A parabolic quantum dot with Dresselhaus coupling in a magnetic field

An electron in the continuum plane has H = ½π² + ½r² + (1/3)(σ_xπ_x − σ_yπ_y) + σ_z, with π = p + 0.75(−y, x) for a field B = 1.5, Pauli matrices σ and ħ = m = e = 1. Enclose E, the lowest level with J = L_z − σ_z/2 = −5/2.

Bounds, including intermediate ones, are rounded outwards (lower ones down, upper ones up). Relative gaps and percentages come from the printed numbers.

The Fock–Darwin frequencies are Ω = √(1 + 0.5625) = 1.25 and Ω ± B/2 = 2 and 0.5. With n₊ and n₋ circular quanta, L_z = n₊ − n₋ and the energy is 1.25 + 2n₊ + ½n₋ + σ_z. The coupling raises n₊ while turning ↓ to ↑, with the squared element (1/3·2)²(n₊ + 1)/1.25 = (16/45)(n₊ + 1), and raises n₋ while turning ↑ to ↓, with (1/45)(n₋ + 1). The sector is a chain with energies aᵢ and bonds bᵢ from i to i + 1:
i | n₊, n₋, spin | aᵢ | bᵢ²
0 | 0, 2, ↑ | 3.25 | 1/15
1 | 0, 3, ↓ | 1.75 | 16/45
2 | 1, 3, ↑ | 5.75 | 4/45
3 | 1, 4, ↓ | 4.25 | 32/45
4 | 2, 4, ↑ | 8.25 | 1/9
5 | 2, 5, ↓ | 6.75 | 16/15
6 | 3, 5, ↑ | 10.75 | 2/15

Read as a gauge field, the coupling costs 1/9, and the diamagnetic inequality gives H ≥ 1 − 1/9 − 1 = −1/9. Completing a square on each mode instead leaves 1.25 − 1 − 8/45 for ↓ and 1.25 + 1 − 2/45 for ↑, so H ≥ 13/180.

Cutting the chain gives upper bounds. For lower bounds, Cauchy–Schwarz trades each bond b of the tail for shifts −w and −b²/w of its two sites. If the tail then stays above ε, there are at most as many levels below ε as negative pivots dᵢ = aᵢ − ε − bᵢ²/dᵢ₊₁.

Keep 3 sites, with w alternating between 0.036 and 0.15 from b₂ on. Site 3 becomes 4.25 − 0.15 − (4/45)/0.036 ≥ 1.63086, and site 4 becomes 8.25 − 0.036 − (32/45)/0.15 ≥ 3.47325. Every two sites these rise by 1.9 and 0.13. At ε = 1.62215:
  d₂ = 4.12785 − 0.036 ≈ 4.09185
  d₁ = 0.12785 − (16/45)/4.09185 ≈ 0.0409564
  d₀ = 1.62785 − (1/15)/0.0409564 ≈ 0.00010
With no negative pivots, E ≥ 1.62215. The plain cut at ε = 1.62288 has
  d₂ = 4.12712
  d₁ = 0.12712 − (16/45)/4.12712 ≈ 0.040969
  d₀ = 1.62712 − (1/15)/0.040969 ≈ −0.00013
With one negative pivot, E ≤ 1.62288.

Keep 5 sites, with w alternating between 0.023 and 0.15 from b₄ on. Site 5 becomes 6.75 − 0.15 − (1/9)/0.023 ≥ 1.76908212, and site 6 becomes 10.75 − 0.023 − (16/15)/0.15 ≥ 3.61588888. Every two sites these rise by 1.5 and 0.13. At ε = 1.62216726:
  d₄ = 6.62783274 − 0.023 ≈ 6.6048327
  d₃ = 2.62783274 − (32/45)/6.6048327 ≈ 2.52016747
  d₂ = 4.12783274 − (4/45)/2.52016747 ≈ 4.0925617154
  d₁ = 0.12783274 − (16/45)/4.0925617154 ≈ 0.04095425648
  d₀ = 1.62783274 − (1/15)/0.04095425648 ≈ 0.00000031
With no negative pivots, E ≥ 1.62216726. The plain cut at ε = 1.62216738 has
  d₄ = 6.62783262
  d₃ = 2.62783262 − (32/45)/6.6278326 ≈ 2.52054097
  d₂ = 4.12783262 − (4/45)/2.52054097 ≈ 4.092566822
  d₁ = 0.12783262 − (16/45)/4.092566822 ≈ 0.0409542449
  d₀ = 1.62783262 − (1/15)/0.0409542449 ≈ −0.00000027
With one negative pivot, E ≤ 1.62216738.

In exact arithmetic, with gaps relative to the oscillator energy 1.25:
sites | first w | lower | upper | relative gap | seconds
1 | 1.7 | 1.5 | 3.3 | 1.4 | 0.02
2 | 0.15 | 1.56 | 1.71 | 0.12 | 0.04
3 | 0.036 | 1.62215 | 1.62288 | 5.8e-4 | 0.04
4 | 0.15 | 1.622155 | 1.622197 | 3.4e-5 | 0.04
5 | 0.023 | 1.62216726 | 1.62216738 | 9.6e-8 | 0.04

The eigenstate's weights on sites 0 to 4 are about 0.0240, 0.9554, 0.0203, 2.8e-4 and 4.6e-6 (uncertified). They give ⟨σ_z⟩ ≈ −0.911. Second-order perturbation theory from site 1 gives 1.75 − (1/15)/1.5 − (16/45)/4 ≈ 1.61667, which is below the best lower bound by 0.44% of 1.25.

The lowest level at six values of J:
J | without the coupling | lower | upper
3/2 | 2.25 | 2.07914 | 2.07915
1/2 | 0.25 | 0.16281 | 0.16282
−1/2 | 0.75 | 0.64904 | 0.64905
−3/2 | 1.25 | 1.13549 | 1.13550
−5/2 | 1.75 | 1.62216 | 1.62217
−7/2 | 2.25 | 2.10904 | 2.10905
Of these, J = 1/2 is the lowest. Any other J has n₊ ≥ 2 or n₋ ≥ 4, so its quanta carry at least 2. Completing squares with a share 0.3 of that energy absorbs the coupling, and leaves at least 1.25 + 0.7·2 + min(−1 − (8/45)/0.3, 1 − (2/45)/0.3) ≥ 1.057, so J = 1/2 is the ground state.